Exactly solvable pieces for the spin-3/2 Heisenberg model on a bond-depleted body-centred cubic lattice, J = (1/4, 1, 1/3, 1/2)

Spins 3/2 sit on an infinite body-centred cubic lattice with 1/6 of its bonds removed. Its 3D cell has three sites (A1, A2, B), and B(0,0,−1) is B shifted by (0,0,−1) cells. Each cell's ten bonds form four symmetry classes:
class 1, J₁ = 1/4: A1–B, A2–B(0,0,−1) (making three-site paths)
class 2, J₂ = 1: A1–A1(1,0,0), A2–A2(1,0,0) (making chains)
class 3, J₃ = 1/3: A1–A2(−1,0,0), A1–A2(−1,−1,0) (making chains)
class 4, J₄ = 1/2: A1–B(0,0,−1), A1–B(0,−1,−1), A2–B, A2–B(0,1,0) (making one-dimensional strands)
H = Σ J Sᵢ·Sⱼ counts each bond once, with ħ = 1. Bound the ground-state energy per site, e.

Decimal bounds are rounded outwards (lower ones down, upper ones up). Gaps and percentages come from the printed numbers.

Let cₖ be the mean of ⟨S·S⟩ over class k. The classes have 2/3, 2/3, 2/3 and 4/3 bonds per site, so e = (1/6)c₁ + (2/3)c₂ + (2/9)c₃ + (2/3)c₄. An operator inequality on a small piece, averaged over its symmetry copies, constrains c₁, c₂, c₃ and c₄ in any state. Minimizing e under such constraints gives a lower bound. A piece's sites are numbered as listed, and a sum of spins shares its letter with its quantum number.

Single bonds allow −15/4 ≤ c₁, c₂, c₃, c₄ ≤ 9/4, so e ≥ −155/24, with the optimum c = (−15/4, −15/4, −15/4, −15/4).

Stars.
(a) On the four-arm star {A1, A1(1,0,0), A1(−1,0,0), B(0,0,−1), B(0,−1,−1)}, K = S₂+S₃+S₄+S₅ and T = S₁+K give S₁·K = (1/2)T(T+1) − (1/2)K(K+1) − 15/8, with minimum −21/2 at (K, T) = (6, 9/2) (next −9 at (5, 7/2), then −15/2 at (4, 5/2)). Its bonds 1–2, 1–3 (class 2) and 1–4, 1–5 (class 4) give 2c₂ + 2c₄ ≥ −21/2, which the last optimum's −15 violates.
(b) On the five-arm star {A1, B, A1(1,0,0), A1(−1,0,0), B(0,0,−1), B(0,−1,−1)}, K = S₂+…+S₆ and T = S₁+K give S₁·K = (1/2)T(T+1) − (1/2)K(K+1) − 15/8, with minimum −51/4 at (K, T) = (15/2, 6) (next −45/4 at (13/2, 5), then −39/4 at (11/2, 4)). Its bonds 1–2 (class 1), 1–3, 1–4 (class 2) and 1–5, 1–6 (class 4) give c₁ + 2c₂ + 2c₄ ≥ −51/4, which the last optimum's −75/4 violates.
(c) On the six-arm star {A1, A1(1,0,0), A1(−1,0,0), A2(−1,0,0), B(0,0,−1), A2(−1,−1,0), B(0,−1,−1)}, K = S₂+…+S₇ and T = S₁+K give S₁·K = (1/2)T(T+1) − (1/2)K(K+1) − 15/8, with minimum −15 at (K, T) = (9, 15/2) (next −27/2 at (8, 13/2), then −12 at (7, 11/2)). Its bonds 1–2, 1–3 (class 2), 1–4, 1–6 (class 3) and 1–5, 1–7 (class 4) give 2c₂ + 2c₃ + 2c₄ ≥ −15, which the last optimum's −45/2 violates.
By (a), (b) and (c), e = (1/18)(2c₂ + 2c₄) + (1/6)(c₁ + 2c₂ + 2c₄) + (1/9)(2c₂ + 2c₃ + 2c₄) ≥ −7/12 − 17/8 − 5/3 = −35/8, now at c = (−9/4, −3, −9/4, −9/4).

Complete multipartite pieces.
(d) On the square {A1, A2(0,−1,−1), B(0,0,−1), B(0,−1,−1)} (opposite corners first), K = S₁+S₂, L = S₃+S₄ and T = K+L give K·L = (1/2)T(T+1) − (1/2)L(L+1) − (1/2)K(K+1), with minimum −12 at (K, L, T) = (3, 3, 0) (next −11 at (3, 3, 1)). Its four bonds of class 4 give 4c₄ ≥ −12, which the last optimum's −9 satisfies.
They gain nothing, as c = (−9/4, −3, −9/4, −9/4) still satisfies all 8 inequalities kept for these pieces. The others aren't listed here.

Trial states give upper bounds.
Put B down and A1 and A2 up, reversing with each step along the first axis. Then 2 of 2, 2 of 2, 2 of 2 and 4 of 4 bonds are antiparallel, so c = (−9/4, −9/4, −9/4, −9/4) and e ≤ −31/8 = −3.875.
On each antiparallel bond of class 2 or 4, with i up and j down, now apply exp(−2iθ SˣᵢSʸⱼ), and write s = sin θ, u = cos θ. These gates commute, and a partner of spin S shortens a site's mean spin by u^(2S). Summing 2S over a site's partners gives m = 12. With g = uᵐ⁻¹, a gated bond's ⟨S·S⟩ is multiplied by gᵢgⱼ + s(gᵢ + gⱼ), and any other's by u^(2S) for each partner that its ends don't share:
  c₁ = −(9/4)u²⁴
  c₂ = −(9/4)u²² − (9/2)su¹¹
  c₃ = −(9/4)u²⁴
  c₄ = −(9/4)u²² − (9/2)su¹¹
At s = 0.07, c ≈ (−2.1212, −2.4383, −2.1212, −2.4383) and e ≤ −4.0759.

Each row keeps the pieces above it, except in the last column. Gaps run from the exact fractions above to the −4.0759 of the gated state, relative to its magnitude.
pieces added | inequalities kept for these pieces (the strongest for each left side) | e ≥ | gap | e ≥ from these and single bonds
single bonds | 8 | −6.4584 | 58% | −6.4584
stars | 39 | −4.3750 | 7.3% | −4.3750
complete multipartite pieces | 8 | −4.3750 | 7.3% | −5.2500
The last column also rests on:
  c₁ + 2c₂ + 2c₃ + c₄ ≥ −33/2, from equal weights on the complete bipartite graph of 2 + 3 sites {A1, A2, B, A1(1,0,0), A2(−1,0,0)}
  2c₁ + 2c₂ + 2c₃ + 2c₄ ≥ −21, from equal weights on the complete bipartite graph of 2 + 4 sites {A1, A2, B, A1(1,0,0), A2(−1,0,0), B(0,0,−1)}
  for complete multipartite pieces, e = (4/9)c₂ + (1/8)(4c₄) + (1/18)(c₁ + 2c₂ + 2c₃ + c₄) + (1/18)(2c₁ + 2c₂ + 2c₃ + 2c₄) ≥ −5/3 − 3/2 − 11/12 − 7/6 = −21/4
Of the inequalities kept in all rows together, 41 aren't printed above, as no bound in the table needs them.

So −4.3750 ≤ e ≤ −4.0759. The gated state leaves slack 0.7468 in (a), 0.8756 in (b) and 1.0044 in (c). Multiplied by 1/18, 1/6 and 1/9, that is 14%, 49% and 37% of the gap of 0.2991. With e ≤ −4.0759, single bonds and the lettered inequalities force c₁ ≤ −0.455; c₂ ≤ −1.014; −3.486 ≤ c₃ ≤ −0.904; −3.000 ≤ c₄ ≤ −0.264.

Varying J₃ alone also uses:
  2c₂ + 2c₃ ≥ −21/2, from equal weights on the four-arm star {A1, A1(1,0,0), A1(−1,0,0), A2(−1,0,0), A2(−1,−1,0)}
  2c₃ + 2c₄ ≥ −21/2, from equal weights on the four-arm star {A1, A2(−1,0,0), B(0,0,−1), A2(−1,−1,0), B(0,−1,−1)}
  c₁ + 2c₂ + 2c₃ ≥ −51/4, from equal weights on the five-arm star {A1, B, A1(1,0,0), A1(−1,0,0), A2(−1,0,0), A2(−1,−1,0)}
  c₁ + 2c₂ + 2c₃ + 2c₄ ≥ −69/4, from equal weights on the seven-arm star {A1, B, A1(1,0,0), A1(−1,0,0), A2(−1,0,0), B(0,0,−1), A2(−1,−1,0), B(0,−1,−1)}
The bound is then a broken line:
J₃ | optimal c | e ≥
0 to 1 | (−9/4, −3, −9/4, −9/4) | −31/8 − (3/2)J₃
1 to 2 | (−9/4, −9/4, −3, −9/4) | −27/8 − 2J₃